Lehmann's bounds on three ¹A₁ levels of B₃¹³⁺ (isosceles triangle with apex angle 120°, R = 0.6 bohr)

Two electrons move in the continuum around fixed nuclei: B(1) and B(3) are each a distance R from B(2), at an angle of 120°, where R = 0.6. In atomic units Ĥ = h₁ + h₂ + 1/r₁₂, with h = −∇²/2 − 5/r_B(1) − 5/r_B(2) − 5/r_B(3). Energies omit the nuclear repulsion, 2·25/0.6 + 25/1.0392 ≈ 107.390. The point group is C2v, with B(1) at (0, 0.52, −0.10), B(2) at (0, 0, 0.20) and B(3) at (0, −0.52, −0.10). In the sector ¹A₁ (totally symmetric), the levels are E₀ ≤ E₁ ≤ …, with each multiplet counted once. Enclose the lowest few together.

Energy bounds are rounded outwards (lower ones and ρ down, upper ones up), and certified gaps are rounded up. Heights above E₀ and their percentages come from the printed bounds.

The states of h below −5.57 are counted by the eigenvalues above 1 of its Birman–Schwinger kernel. Expanding that in 1950 Sturmians, with a bound on the rest, shows that eigenvalue number 29 is at most 0.974, so there are only 28: 12×a₁ + 7×b₂ + 6×b₁ + 3×a₂. Gaussian orbitals |i⟩ approximate those, and 3×b₁ + 3×b₂ + 5×a₁ + a₂ more allow for correlation. Bounds on their residuals prove h ≥ Σ eᵢ|i⟩⟨i| − 5.57(1 − P), where P projects on all 40. These are the main ones used below, with their radius about the centre of charge, their mean inverse distance from each kind of centre (which shows where they sit) and their e:

orbital | √⟨r²⟩ | ⟨1/r_B(1)⟩ | ⟨1/r_B(2)⟩ | e
1a₁ | 0.403 | 2.10 | 4.25 | −30.381
1b₂ | 0.581 | 3.15 | 1.79 | −25.326
2a₁ | 0.567 | 2.71 | 3.08 | −22.413
3a₁ | 0.68 | 1.64 | 1.77 | −15.260
4a₁ | 0.90 | 1.26 | 1.50 | −12.541
5a₁ | 0.97 | 1.17 | 1.44 | −10.238

Without repulsion a configuration has its bare energy, the sum of its e. A state with an electron outside P is only known to lie above −30.381 − 5.57 = −35.951, a ceiling on every bound from these orbitals. Bazley's projection restores part of the repulsion: by Cauchy–Schwarz, 1/r₁₂ is at least the operator that is (Q r₁₂ Q)⁻¹ on a set Q of configurations and 0 elsewhere, so that replacement lowers every level.

Alone in Q, a configuration is lifted by 1/⟨r₁₂⟩, which is less than its true ⟨1/r₁₂⟩, while the others stay at their bare energies. The lowest few are:

sector | configuration | bare | ⟨r₁₂⟩ | bare + 1/⟨r₁₂⟩ | ⟨1/r₁₂⟩
¹A₁ | (1a₁)² | −30.381 − 30.381 = −60.762 | 0.5012 | −58.77 | 2.71
¹A₁ | 1a₁ 2a₁ | −30.381 − 22.413 = −52.794 | 0.5734 | −51.05 | 2.71
¹A₁ | (1b₂)² | −25.326 − 25.326 = −50.652 | 0.7166 | −49.26 | 2.22
¹A₁ | 1a₁ 3a₁ | −30.381 − 15.260 = −45.641 | 0.6988 | −44.21 | 1.89
¹A₁ | (2a₁)² | −22.413 − 22.413 = −44.826 | 0.7184 | −43.43 | 2.08
¹A₁ | 1a₁ 4a₁ | −30.381 − 12.541 = −42.922 | 0.9139 | −41.83 | 1.42
¹A₁ | 1a₁ 5a₁ | −30.381 − 10.238 = −40.619 | 0.9939 | −39.61 | 1.33

That projection supplies a ρ ≤ Eₙ. Take the lowest n Ritz functions ψ of K correlated Gaussians, with upper bounds λ and residuals r = (Ĥ − λ)ψ. If their matrix of (Ĥ − x)(Ĥ − ρ) has k negative eigenvalues, then at least k levels lie between x and ρ, so Eₙ₋ₖ > x. That is Lehmann's bound. Even with half its kinetic energy, h is certified to stay above −45. So with T the electrons' kinetic energy and any s > 0, Ĥ + c ≥ (T + s)/2 for c = 90 + s/2. Dividing the product by Ĥ + c gives a weighted bound, in which (ρ + c)μ takes the place of ‖r‖² when x is near λ, for a certified μ ≥ 2⟨r|(T + s)⁻¹|r⟩. For comparison, "one by one" estimates the gap from applying that to single functions from the top down, each taking as its ρ the better of the result for the level above and Bazley's bound on it.

¹A₁ has 17·18/2 (a₁⊗a₁) + 10·11/2 (b₂⊗b₂) + 9·10/2 (b₁⊗b₁) + 4·5/2 (a₂⊗a₂) = 263 configurations. With Q made from the lowest orbitals:

orbitals | size of Q | E₀ ≥ | E₁ ≥ | E₂ ≥ | E₃ ≥
1 | 1 | −58.767 | −52.794 | −50.652 | −45.641
2 | 2 | −58.701 | −52.794 | −49.190 | −45.641
3 | 4 | −58.579 | −50.853 | −48.828 | −45.641
4 | 5 | −58.570 | −50.852 | −48.827 | −45.641
6 | 12 | −58.524 | −50.843 | −48.773 | −44.163
9 | 18 | −58.513 | −50.834 | −48.736 | −44.145
13 | 34 | −58.496 | −50.769 | −48.722 | −44.125
28 | 133 | −58.474 | −50.735 | −48.685 | −44.053
34 | 192 | −58.429 | −50.699 | −48.625 | −43.957
40 | 263 | −58.354 | −50.565 | −48.511 | −43.935

Take n = 3, ρ = −43.94, s = 20 and c = 100. In brackets is each Ritz value's gap to its weighted lower bound, with both rounded outwards:

K | λ₀ | λ₁ | λ₂ | seconds
12 | −57.942 (1.919) | −50.068 (4.309) | −48.016 (5.861) | 1
24 | −58.136 (0.479) | −50.295 (1.217) | −48.236 (1.600) | 2.0
48 | −58.178 (0.090) | −50.351 (0.252) | −48.286 (0.332) | 4.3
96 | −58.186 (0.013) | −50.362 (0.036) | −48.296 (0.055) | 14
192 | −58.1878 (0.0016) | −50.3640 (0.0042) | −48.2979 (0.0060) | 47
384 | −58.18794 (0.00018) | −50.36418 (0.00053) | −48.29815 (0.00083) | 180

At K = 384, the certified gaps compare with the estimates from the matrix's diagonal alone:

level | ‖r‖²/(ρ − λ) | unweighted gap | μ(ρ + c)/(ρ − λ) | weighted gap | one by one
E₀ | 6.17/14.24794 ≈ 0.43 | 0.44 | 4.32×10⁻⁵·56.06/14.24794 ≈ 0.00017 | 0.00018 | 0.00027
E₁ | 6.68/6.42418 ≈ 1.0 | 1.1 | 5.96×10⁻⁵·56.06/6.42418 ≈ 0.00052 | 0.00053 | 0.0015
E₂ | 6.32/4.35815 ≈ 1.5 | 1.5 | 6.38×10⁻⁵·56.06/4.35815 ≈ 0.00082 | 0.00083 | 0.00082

level | leading configurations (uncertified) | best enclosure | height above E₀
E₀ | (1a₁)² 98% | [−58.18812, −58.18794] | —
E₁ | 1a₁ 2a₁ 85%, (1b₂)² 12% | [−50.36471, −50.36418] | [7.82323, 7.82394] (±0.0045%)
E₂ | (1b₂)² 85%, 1a₁ 2a₁ 12% | [−48.29898, −48.29815] | [9.88896, 9.88997] (±0.0051%)